A particle in a polyomino of 16 squares

· · · A · ·
· · B C · ·
· D E F · ·
G H I J · ·
K L · M N O
· P · · · ·

A to P are unit squares. Bound the lowest eigenvalue λ of the continuum −∇² in the lettered region, with ψ = 0 on its walls. Which shared edges matter most to the lower bound?

Bounds are rounded outwards (lower ones down, upper ones up). Gaps and losses come from the printed bounds.

Enlarging the region lowers λ, so the enclosing 6×6 box gives λ ≥ π²(1/36 + 1/36) ≥ 0.5483. Rounding it into a disc of the same area 16 also lowers it (Faber–Krahn), so λ ≥ 2.4048²π/16 ≥ 1.135. Along a wall-to-wall chord of length ℓ, the kinetic energy is at least π²/ℓ² per unit probability. Summed over the axis-parallel chords through a point, 1/ℓ² is 1/25 + 1/16 = 41/400 in J; 1/16 + 1/16 = 1/8 in H; 1/25 + 1/9 = 34/225 in F and M; 1/16 + 1/9 = 25/144 in D and I; 1/9 + 1/9 = 2/9 in E; 1/25 + 1/4 = 29/100 in C; and no less in A, B, G, K, L, N, O and P. So λ ≥ 41π²/400 ≥ 1.011.

The inscribed 2×3 rectangle BCEFIJ gives λ ≤ 13π²/36 ≤ 3.565. A better trial state mixes the normalized ground states of four rectangles, each extended by zero: u₁ on BCEFIJ (2×3, level 3.565), u₂ on DEFHIJ (3×2, level 3.565), u₃ on GHKL (2×2, level 4.935) and u₄ on ACFJM (1×5, level 10.27). Where they overlap, (∫uᵢuⱼ, ∫∇uᵢ·∇uⱼ) is (0.656, 1.44) for u₁u₂; (0.543, 1.56) for u₁u₄; (0.0593, −0.353) for u₂u₃; (0.264, 0.394) for u₂u₄. These are rounded to the safe side, and ψ = 9u₁ + 10u₂ + 3u₃ + u₄ has ∫ψ² ≥ 327.692 and ∫|∇ψ|² ≤ 973.93, so λ ≤ 2.973.

Hersch's method gives each shared edge its own number p, and adds p∫ψ² over that edge to the energy on one side and −p∫ψ² on the other, which changes nothing in total. Each square then separates into intervals with these Robin coefficients at their ends (∞ at walls), and λ is at least the lowest square's level. The table gives each interval's two coefficients and its ground state, with rounded constants and coordinates measured within the square, and adds up the exact levels, each rounded down.

square | x ends: ground state | y ends: ground state | level ≥
A | (∞, ∞): sin(πx) | (−2.7, ∞): sinh(2.67(1−y)) | 9.869 − 7.153 = 2.716
B | (∞, 0.2): sin(1.69x) | (−1.2, ∞): sinh(0.790(1−y)) | 2.851 − 0.625 = 2.226
C | (−0.2, ∞): sin(1.43(1−x)) | (−0.6, 2.7): sin(0.529(1−y) + 0.19) | 2.050 + 0.280 = 2.330
D | (∞, −0.8): sin(0.759x) | (−0.3, ∞): sin(1.35(1−y)) | 0.576 + 1.829 = 2.405
E | (0.8, 0.5): cos(1.08x − 0.64) | (0.2, 1.2): cos(1.04y − 0.19) | 1.155 + 1.090 = 2.245
F | (−0.5, ∞): sin(1.17(1−x)) | (0.4, 0.6): cos(0.956y − 0.40) | 1.358 + 0.914 = 2.272
G | (∞, −1.3): sinh(0.978x) | (0.4, ∞): sin(1.79(1−y)) | −0.956 + 3.206 = 2.250
H | (1.3, 0.1): cos(1.01x − 0.91) | (1.2, 0.3): cos(1.10y − 0.83) | 1.018 + 1.203 = 2.221
I | (−0.1, 0.3): cos(0.399x + 0.25) | (∞, −0.2): sin(1.43y) | 0.159 + 2.050 = 2.209
J | (−0.3, ∞): sin(1.35(1−x)) | (1.9, −0.4): sin(0.698y + 0.35) | 1.829 + 0.487 = 2.316
K | (∞, −0.7): sin(0.921x) | (∞, −0.4): sin(1.26y) | 0.847 + 1.598 = 2.445
L | (0.7, ∞): sin(1.92(1−x)) | (2.7, −1.2): sinh(1.09y + 0.43) | 3.687 − 1.189 = 2.498
M | (∞, 2.7): sin(2.41x) | (∞, −1.9): sinh(1.80y) | 5.819 − 3.236 = 2.583
N | (−2.7, 2.7): exp(−2.7x) | (∞, ∞): sin(πy) | −7.290 + 9.869 = 2.579
O | (−2.7, ∞): sinh(2.67(1−x)) | (∞, ∞): sin(πy) | −7.153 + 9.869 = 2.716
P | (∞, ∞): sin(πx) | (∞, −2.7): sinh(2.67y) | 9.869 − 7.153 = 2.716

Hence λ ≥ 2.209, set by I. Subdividing tightens this. Each row below uses the optimal p on its grid for the lower bound, and Rayleigh–Ritz with piecewise biquadratic functions for the upper one. Graded parts grow as 1:3:5:… from both ends.

parts per side | numbers p | functions | lower | upper | gap/upper | time
1 | 19 | 39 | 2.270 | 2.588 | 12% | 8 ms
2 equal | 102 | 205 | 2.410 | 2.559 | 5.8% | 30 ms
4 equal | 460 | 921 | 2.481 | 2.548 | 2.6% | 50 ms
8 equal | 1944 | 3889 | 2.515 | 2.544 | 1.1% | 0.2 s
8 graded | 1944 | 3889 | 2.525 | 2.542 | 0.67% | 0.2 s
16 graded | 7984 | 15969 | 2.5364 | 2.5409 | 0.18% | 1.1 s

The certificate's 2.209 closes 76% of the gap between Faber–Krahn's 1.135 and the upper bound 2.5409.

The undivided squares give 2.270 with optimal p. Here one edge at a time is held at p = 0, a plain Neumann cut, and the others are re-optimized.

edge | size of its best p | λ ≥ | loss
B–E | 1.19 | 2.002 | 0.268
D–E | 0.85 | 2.059 | 0.211
H–L | 1.29 | 2.105 | 0.165
G–H | 1.32 | 2.115 | 0.155
E–F | 0.51 | 2.163 | 0.107
J–M | 1.98 | 2.200 | 0.070
A–C | 2.78 | 2.214 | 0.056
C–F | 0.62 | 2.231 | 0.039
D–H | 0.30 | 2.244 | 0.026
K–L | 0.72 | 2.245 | 0.025
L–P | 2.78 | 2.248 | 0.022
E–I | 0.18 | 2.248 | 0.022
F–J | 0.42 | 2.248 | 0.022
M–N | 2.76 | 2.251 | 0.019

No other edge costs more than the last row. The largest p, 2.78 at A–C (tied with two others), isn't the most needed: its two squares hold 4.2% of the best trial state, and those of B–E hold 37%.